Sums of squares for a spin-½ chain with XX, XZ and Z terms

Each site n ∈ ℤ has a spin ½, with Pauli matrices Xₙ, Yₙ, Zₙ, and

H = Σₙ [XₙXₙ₊₁ − 0.5 XₙZₙ₊₁ − Zₙ].

Bound the ground-state energy per site, e, by writing H as a constant plus squares.

Bounds are rounded outwards (lower ones down, upper ones up). Gaps come from the printed numbers.

Term by term, e ≥ −2.5. Anticommuting terms do better: (X₁X₂ − 0.5X₁Z₂ − Z₁)² = 2.25, so e ≥ −1.5.

A square A†A has a nonnegative mean, and a Pauli string's lies in [−1, 1]. Write ≃ for equality once summed over translates.
A = 1 + 11X₁ + 5iY₁ + 10X₂ + 5iY₂ − 5Z₂ has A†A = 297 + 22X₁ − 110Z₁ − 30X₂ − 110Z₂ + 220X₁X₂ − 110X₁Z₂ + 50Y₁Y₂ ≃ 297 − 8X₁ − 220Z₁ + 220X₁X₂ − 110X₁Z₂ + 50Y₁Y₂.
B = 4 + 2X₁ − 5X₂ − 9iY₂ − Z₂ + 3iY₃ − 8X₁Z₂ has B†B = 200 + 32X₁ − 22X₂ − 130Z₂ + 124X₁X₂ − 68X₁Z₂ − 54Y₂Y₃ ≃ 200 + 10X₁ − 130Z₁ + 124X₁X₂ − 68X₁Z₂ − 54Y₁Y₂.
The summand of H is then ≃ 0.00294 A†A + 0.00272 B†B − 1.41718 − 0.00368 X₁ + 0.0004 Z₁ + 0.01592 X₁X₂ + 0.00836 X₁Z₂ − 0.00012 Y₁Y₂, so e ≥ −1.44566, after subtracting the sizes of the leftover strings.

A better choice:
C = 4 + 3Z₂ + 7X₁X₂ + 12X₂X₃ + 12iY₂X₃ − iY₂Z₃ − 5Z₂X₃ + 10X₁X₃ − 4X₁X₂Z₃ has C†C = 504 − 120X₂ − 264Z₂ − 30X₃ − 56Z₃ + 296X₁X₂ − 108X₁Z₂ + 308X₂X₃ − 6X₂Z₃ − 40Z₂X₃ + 248X₁X₃ − 32X₁X₂Z₃ + 20X₁Y₂Y₃ − 108X₁Z₂X₃ + 14X₁Z₂Z₃ ≃ 504 − 150X₁ − 320Z₁ + 604X₁X₂ − 114X₁Z₂ − 40Z₁X₂ + 248X₁X₃ − 32X₁X₂Z₃ + 20X₁Y₂Y₃ − 108X₁Z₂X₃ + 14X₁Z₂Z₃.
D = 10 − 4Z₂ − 2X₁Z₂ − 3Z₁Z₂ + 6X₂X₃ − 2X₂Z₃ + 2iY₃X₄ − 2X₂X₄ − X₂X₃Z₄ has D†D = 178 + 16X₁ + 24Z₁ − 80Z₂ − 12Z₄ − 40X₁Z₂ − 60Z₁Z₂ + 120X₂X₃ − 40X₂Z₃ − 24X₃X₄ + 8Z₃X₄ − 40X₂X₄ − 8X₂X₃X₄ − 20X₂X₃Z₄ − 24X₂Z₃X₄ ≃ 178 + 16X₁ − 68Z₁ + 96X₁X₂ − 80X₁Z₂ + 8Z₁X₂ − 60Z₁Z₂ − 40X₁X₃ − 8X₁X₂X₃ − 20X₁X₂Z₃ − 24X₁Z₂X₃.
E = 10 − 3Z₂ − 6Z₃ − X₁Z₂ + 4X₂X₃ − X₂Z₃ − 3iY₃X₄ + 2iY₃Z₄ − X₂X₄ + X₂X₃Z₄ has E†E = 178 + 6X₁ + 12X₂ − 60Z₂ − 120Z₃ + 8Z₄ − 20X₁Z₂ + 80X₂X₃ − 24X₂Z₃ + 36Z₂Z₃ + 28X₃X₄ − 24X₃Z₄ + 2Z₃X₄ − 20X₂X₄ + 12X₁Z₂Z₃ + 6X₂X₃X₄ + 16X₂X₃Z₄ − 4X₂Y₃Y₄ + 36X₂Z₃X₄ − 16X₂Z₃Z₄ ≃ 178 + 18X₁ − 172Z₁ + 108X₁X₂ − 68X₁Z₂ + 2Z₁X₂ + 36Z₁Z₂ − 20X₁X₃ + 6X₁X₂X₃ + 16X₁X₂Z₃ − 4X₁Y₂Y₃ + 36X₁Z₂X₃ − 4X₁Z₂Z₃.
The summand of H is then ≃ 0.00065 C†C + 0.0022 D†D + 0.00367 E†E − 1.37246 − 0.00376 X₁ − 0.01116 Z₁ − 0.00016 X₁X₂ − 0.00034 X₁Z₂ + 0.00106 Z₁X₂ − 0.00012 Z₁Z₂ + 0.0002 X₁X₃ − 0.00442 X₁X₂X₃ + 0.00608 X₁X₂Z₃ + 0.00168 X₁Y₂Y₃ − 0.00912 X₁Z₂X₃ + 0.00558 X₁Z₂Z₃, so e ≥ −1.41614, after subtracting the sizes of the leftover strings.

Matrix-product states of bond dimension χ give e ≤ −1.3310 (χ = 2) and −1.3319 (χ = 4 to 32). From its unrounded means, the best has ⟨C†C⟩ = 13.3, ⟨D†D⟩ = 13.75 and ⟨E†E⟩ = 3.14. With their weights these contribute 0.0086 + 0.0303 + 0.0115 = 0.0504 to its excess of about 0.0842 over −1.41614, and the leftover strings the rest. The best product state found has −1.2981, which puts the correlation energy at about 0.0338. Gaps to −1.3319 below are fractions of that.

A semidefinite program finds the best squares built from all strings, of limited length, in a window of sites, with leftover terms of H bounded by their size:

most factors | most sites spanned | window | strings | e ≥ | gap | time
1 | 1 | 4 | 13 | −1.420 | 261% | 0.01 s
1 | 1 | 12 | 37 | −1.401 | 204% | 0.02 s
2 | 2 | 4 | 40 | −1.367 | 104% | 0.02 s
2 | 2 | 10 | 112 | −1.344 | 36% | 0.3 s
2 | 3 | 6 | 100 | −1.348 | 48% | 0.2 s
3 | 3 | 4 | 112 | −1.367 | 104% | 0.1 s
3 | 3 | 6 | 208 | −1.34701 | 45% | 2 s
2 | 3 | 10 | 184 | −1.3394 | 22% | 2 s

So −1.3394 ≤ e ≤ −1.3319. The lower bound comes from the row (2, 3, 10), by a separate certificate that is not printed. The row (2, 2, 10) falls from −1.344 to −1.347 when the squares may not use Yₙ anywhere, −1.347 without Xₙ, −1.346 without XₙXₙ₊₁, −1.346 without XₙZₙ₊₁, −1.345 without YₙXₙ₊₁, −1.345 without Zₙ, −1.345 without the identity and −1.345 without XₙYₙ₊₁. Other strings, which it uses no more than these, were not tested.

uncertified mean | best row's optimum | trial state
XₙXₙ₊₁ | −0.608 | −0.605
XₙZₙ₊₁ | 0.229 | 0.227
Zₙ | 0.617 | 0.613
Xₙ | 0.116 | 0.115
ZₙXₙ₊₁ | 0.208 | 0.203
ZₙZₙ₊₁ | 0.498 | 0.485
XₙXₙ₊₂ | 0.558 | 0.546
XₙXₙ₊₁Xₙ₊₂ | −0.081 | −0.082
XₙXₙ₊₁Zₙ₊₂ | −0.315 | −0.315